Is the CCSD density matrix that of any state? Acetaldehyde oxide (CH₃CHOO) with C1–C2 at 2.5 Å, (10e, 9o)

The model geometry is Cs, with these bond lengths in Å: C1–C2 1.47; C2–O1 1.26; O1–O2 1.32; C1–H1, C1–H2 1.10; C1–H3 1.09; C2–H4 1.09. Angles: O1–C2–C1 120°, O2–O1–C2 118°, H4–C2–C1 126°, H3–C1–C2 112°, H1–C1–C2 109°. Dihedrals: H1–C1–C2–O1 57°, O2–O1–C2–C1 0°, O1–C2–C1–H3 180°, H4–C2–C1–H3 0°. From there C1–C2 is set to 2.5 Å, the pieces moving rigidly. H is the Coulomb Hamiltonian of 10 electrons in the 9 natural orbitals of a ¹A′ CASSCF/6-31G solution, with 11 inner orbitals (11 a′) kept full. This finite model is defined by its integrals in double precision, and its lower bounds say nothing about the continuum.

Orbitals (Cs labels; main atomic weights):
1 (a″): π(O1–O2); O2 2p 75%, O1 2p 25%
2 (a′): σ(C1–H1, C1–H2); H1/H2 1s 43%, C1 2p 29%
3 (a″): σ(C1–H1, C1–H2); C1 2p 58%, H1/H2 1s 42%
4 (a″): mixed; O1 2p 44%, C2 2p 40%
5 (a′): σ(C1–C2); C2 2p 39%, C1 2p 37%
6 (a′): σ*(C1–C2); C1 2p 49%, C2 2p 26%
7 (a″): π*(C2–O1); C2 2p 60%, O1 2p 31%
8 (a″): σ*(C1–H1, C1–H2); H1/H2 1s 57%, C1 2p 40%
9 (a′): σ*(C1–H1, C1–H2); H1/H2 1s 54%, C1 2s 23%

The determinant Φ with occupations |222220000⟩ lies at −227.3220 hartree. E is H's lowest singlet eigenvalue, in millihartree (mEh) from there, and −E will be called the correlation energy. Which positivity conditions do the CCSD moments break, and does that take the CCSD energy below E?

Energy bounds are rounded outwards (lower ones down, upper ones up), and the Hartree–Fock, MP2, CCSD and CCSD(T) energies towards E. The bounds' gaps, and the percentages that follow, come from the printed numbers.

⟨H⟩ is linear in the one- and two-electron density matrices (the moments), so its minimum under conditions that every state obeys is a lower bound, here certified in interval arithmetic. The minimizing moments are called the optimum. With annihilators a, occupations n = a†a and their total N, ⟨B†B⟩ ≥ 0 for any linear combination B of monomials aa (D), a†a† (Q) or a†a (G). For aaa (T1) or a†aa (T2), the three-electron terms cancel in ⟨B†B + BB†⟩ ≥ 0. The moments are spin-invariant, and obey the sum rules ⟨X(N − 10)⟩ = ⟨XS_z⟩ = 0 for X = 1 or a†a.

Full CI (2,676 ¹A′ functions) gives a state Ψ with the leading weights |222220000⟩ 0.813, |222202000⟩ 0.088, |222020200⟩ 0.051, |222111100⟩ 0.014, |222002200⟩ 0.0066, |211220011⟩ 0.0061. Ψ proves E ≤ −151.713 and is numerically exact, so a lower bound's gap to that is its own slack. MP2, CCSD (iterated from the CISD amplitudes) and CCSD(T) are floating-point values for the same H, on the restricted Hartree–Fock solution that Φ relaxes to. Its HOMO–LUMO gap is 0.40 hartree. In mEh from Φ, it lies at −4.838, MP2 at −95.316, CCSD at −150.024 and CCSD(T) at −151.993.

The CCSD moments are symmetrized matrix elements between its left (Λ) and right states. They obey the sum rules and give its energy, but since the two states differ, squares need not be positive. Like the optima, they are uncertified. In this selection, n with no arrow counts both spins, and S is an orbital's spin.
rounded mean of | Ψ | CCSD | DQG+T1+T2 | DQG
n₁ | 1.996 | 1.996 | 1.995 | 1.993
n₂ | 1.981 | 1.981 | 1.981 | 1.977
n₃ | 1.975 | 1.975 | 1.974 | 1.970
n₄ | 1.867 | 1.868 | 1.865 | 1.857
n₅ | 1.785 | 1.786 | 1.785 | 1.776
n₆ | 0.216 | 0.214 | 0.216 | 0.230
n₇ | 0.137 | 0.136 | 0.139 | 0.146
n₈ | 0.023 | 0.023 | 0.023 | 0.028
n₉ | 0.020 | 0.020 | 0.020 | 0.023
a†₆↑a†₆↓a₅↓a₅↑ | −0.292 | −0.292 | −0.291 | −0.300
a†₇↑a†₇↓a₄↓a₄↑ | −0.233 | −0.231 | −0.233 | −0.242
a†₈↑a†₈↓a₃↓a₃↑ | −0.074 | −0.075 | −0.075 | −0.078
S₆·S₇ | −0.011 | −0.013 | −0.012 | −0.007
S₄·S₅ | −0.011 | −0.012 | −0.011 | −0.008

An eigenvalue is the least value of a condition's mean square over B with coefficients of norm 1. For the CCSD moments:
condition | eigenvalue | its operator B
D | −0.0014 | 0.70 a₇↓a₆↑ − 0.70 a₇↑a₆↓ − 0.10 a₅↓a₄↑ + 0.10 a₅↑a₄↓ + …
Q | −0.0015 | 0.70 a†₄↑a†₅↓ − 0.70 a†₄↓a†₅↑ − 0.10 a†₆↑a†₇↓ + 0.10 a†₆↓a†₇↑ + …
G | −0.0021 | 0.50 a†₄↑a₇↑ + 0.50 a†₄↓a₇↓ + 0.42 a†₅↑a₆↑ + 0.42 a†₅↓a₆↓ − 0.15 a†₃↑a₈↑ + …
T1 | −0.0014 | 0.70 a₇↑a₆↓a₁↑ − 0.69 a₇↓a₆↑a₁↑ + 0.10 a₅↓a₄↑a₁↑ − 0.10 a₅↑a₄↓a₁↑ + …
T2 | −0.0031 | 0.50 n₆↑a₅↑ + 0.47 n₆↓a₅↑ − 0.42 a†₅↓a₆↓a₆↑ − 0.38 n₅↓a₅↑ − 0.20 a†₇↓a₆↓a₄↑ + …

CCSD violates D, for example on orbitals 5 [σ(C1–C2)] and 6 [σ*(C1–C2)]. Take B₁ = a₅↓a₅↑ and B₂ = a₆↓a₆↑.
rounded mean of | Ψ | CCSD
B₁†B₁ = n₅↑n₅↓ | 0.88257 | 0.88220
B₂†B₂ = n₆↑n₆↓ | 0.09766 | 0.09607
B₁†B₂ = a†₅↑a†₅↓a₆↓a₆↑ | −0.29224 | −0.29154
In the last column the cross term's size exceeds the Cauchy–Schwarz limit √(0.88220×0.09607) = 0.29112. For B = B₁ + 3B₂, ⟨B†B⟩ = 0.88220 + 9×0.09607 − 6×0.29154 = −0.00241, against 0.00807 in Ψ.

CCSD violates Q, for example on orbitals 4 [mixed] and 7 [π*(C2–O1)]. Take B₁ = a†₇↑a†₇↓ and B₂ = a†₄↑a†₄↓.
rounded mean of | Ψ | CCSD
B₁†B₁ = (1−n₇↑)(1−n₇↓) = 1 − n₇↑ − n₇↓ + n₇↑n₇↓ | 0.9233 | 0.9228
B₂†B₂ = (1−n₄↑)(1−n₄↓) = 1 − n₄↑ − n₄↓ + n₄↑n₄↓ | 0.0589 | 0.0574
B₁†B₂ = a₇↓a₇↑a†₄↑a†₄↓ = a†₄↑a†₄↓a₇↓a₇↑ | −0.2327 | −0.2313
In the last column the cross term's size exceeds the Cauchy–Schwarz limit √(0.9228×0.0574) = 0.2301. For B = B₁ + 4B₂, ⟨B†B⟩ = 0.9228 + 16×0.0574 − 8×0.2313 = −0.0092, against 0.0041 in Ψ.

CCSD violates G, for example on orbitals 4 [mixed], 5 [σ(C1–C2)], 6 [σ*(C1–C2)] and 7 [π*(C2–O1)]. Take B₁ = a†₇↓a₅↓ and B₂ = a†₄↑a₆↑.
rounded mean of | Ψ | CCSD
B₁†B₁ = n₅↓(1−n₇↓) = n₅↓ − n₅↓n₇↓ | 0.8356 | 0.8309
B₂†B₂ = (1−n₄↑)n₆↑ = n₆↑ − n₄↑n₆↑ | 0.0113 | 0.0055
B₁†B₂ = a†₅↓a₇↓a†₄↑a₆↑ = a†₄↑a†₅↓a₇↓a₆↑ | 0.0642 | 0.0701
In the last column the cross term's size exceeds the Cauchy–Schwarz limit √(0.8309×0.0055) = 0.0676. For B = B₁ − 11B₂, ⟨B†B⟩ = 0.8309 + 121×0.0055 − 22×0.0701 = −0.0458, against 0.7905 in Ψ.

CCSD violates T1, for example on orbitals 1 [π(O1–O2)], 4 [mixed], 5 [σ(C1–C2)], 6 [σ*(C1–C2)] and 7 [π*(C2–O1)]. Take B₁ = a₅↓a₄↑a₁↑, B₂ = a₅↑a₄↓a₁↑ and B₃ = a₇↑a₆↓a₁↑ (braces are anticommutators).
rounded mean of | Ψ | CCSD
{B₁†, B₁} = n₁↑n₄↑n₅↓ + (1−n₁↑)(1−n₄↑)(1−n₅↓) = 1 − n₁↑ − n₄↑ − n₅↓ + n₁↑n₄↑ + n₁↑n₅↓ + n₄↑n₅↓ | 0.8388 | 0.8339
{B₂†, B₂} = n₁↑n₄↓n₅↑ + (1−n₁↑)(1−n₄↓)(1−n₅↑) | 0.8386 | 0.8336
{B₃†, B₃} = n₁↑n₆↓n₇↑ + (1−n₁↑)(1−n₆↓)(1−n₇↑) | 0.0145 | 0.0085
{B₁†, B₂} = [n₁↑ + (1−n₁↑)]a†₄↑a†₅↓a₅↑a₄↓ = a†₄↑a†₅↓a₅↑a₄↓ | −0.0071 | −0.0081
{B₁†, B₃} = [n₁↑ + (1−n₁↑)]a†₄↑a†₅↓a₇↑a₆↓ = a†₄↑a†₅↓a₇↑a₆↓ | −0.0544 | −0.0522
{B₂†, B₃} = [n₁↑ + (1−n₁↑)]a†₄↓a†₅↑a₇↑a₆↓ = a†₄↓a†₅↑a₇↑a₆↓ | 0.0642 | 0.0701
For B = B₁ − B₂ + 14B₃, the last column gives ⟨B†B + BB†⟩ = 0.8339 + 0.8336 + 196×0.0085 + 2×0.0081 − 28×0.0522 − 28×0.0701 = −0.0747, against 1.2128 in Ψ.

CCSD violates T2, for example on orbitals 1 [π(O1–O2)], 4 [mixed], 5 [σ(C1–C2)], 6 [σ*(C1–C2)] and 7 [π*(C2–O1)]. Take B₁ = a†₆↓a₄↓a₁↑, B₂ = a†₆↑a₄↑a₁↑ and B₃ = a†₅↓a₇↓a₁↑.
rounded mean of | Ψ | CCSD
{B₁†, B₁} = n₁↑n₄↓(1−n₆↓) + (1−n₁↑)(1−n₄↓)n₆↓ = n₆↓ + n₁↑n₄↓ − n₁↑n₆↓ − n₄↓n₆↓ | 0.8357 | 0.8308
{B₂†, B₂} = n₁↑n₄↑(1−n₆↑) + (1−n₁↑)(1−n₄↑)n₆↑ | 0.8354 | 0.8306
{B₃†, B₃} = n₁↑(1−n₅↓)n₇↓ + (1−n₁↑)n₅↓(1−n₇↓) | 0.0117 | 0.0058
{B₁†, B₂} = −[n₁↑ + (1−n₁↑)]a†₄↓a†₆↑a₆↓a₄↑ = −a†₄↓a†₆↑a₆↓a₄↑ | 0.0013 | 0.0025
{B₁†, B₃} = [n₁↑ + (1−n₁↑)]a†₄↓a†₅↓a₇↓a₆↓ = a†₄↓a†₅↓a₇↓a₆↓ | 0.0098 | 0.0179
{B₂†, B₃} = [n₁↑ + (1−n₁↑)]a†₄↑a†₅↓a₇↓a₆↑ = a†₄↑a†₅↓a₇↓a₆↑ | 0.0642 | 0.0701
For B = B₁ + 3B₂ − 32B₃, the last column gives ⟨B†B + BB†⟩ = 0.8308 + 9×0.8306 + 1024×0.0058 + 6×0.0025 − 64×0.0179 − 192×0.0701 = −0.3444, against 7.3893 in Ψ.

The lower bounds L are:
conditions | L | gap over −E | seconds
DQ | −1270.267 | 737% | 0.3
DQG | −163.712 | 7.9% | 0.5
DQG+T1 | −155.627 | 2.6% | 1.2
DQG+T1+T2 | −152.162 | 0.30% | 12
Each comes with an identity ⟨H⟩ − L = a sum of squares, which holds for any moments that obey the sum rules. Split by condition, the certificates found give, in mEh:
certificate | moments | D | Q | G | T1 | T2 | rounding | ⟨H⟩ − L
DQ | Ψ | 145.583 | 972.970 | – | – | – | 0.001 | 1118.554
DQ | CCSD | 145.136 | 975.107 | – | – | – | 0.000 | 1120.243
DQG | Ψ | 1.463 | 1.540 | 8.996 | – | – | 0.000 | 11.999
DQG | CCSD | 1.310 | 1.510 | 10.868 | – | – | 0.000 | 13.688
DQG+T1 | Ψ | 0.188 | 0.232 | 1.764 | 1.729 | – | 0.001 | 3.914
DQG+T1 | CCSD | 0.173 | 0.082 | 3.445 | 1.902 | – | 0.001 | 5.603
DQG+T1+T2 | Ψ | 0.010 | 0.018 | 0.083 | 0.006 | 0.331 | 0.001 | 0.449
DQG+T1+T2 | CCSD | 0.027 | 0.057 | 0.433 | 0.014 | 1.606 | 0.001 | 2.138

CCSD is at least 1.689 mEh above E (about 1.1% of −E), although no state has its moments. CCSD(T) lies within the last pair of printed bounds, which do not say on which side of E it is. MP2 is at least 56.397 mEh above E (about 37% of −E).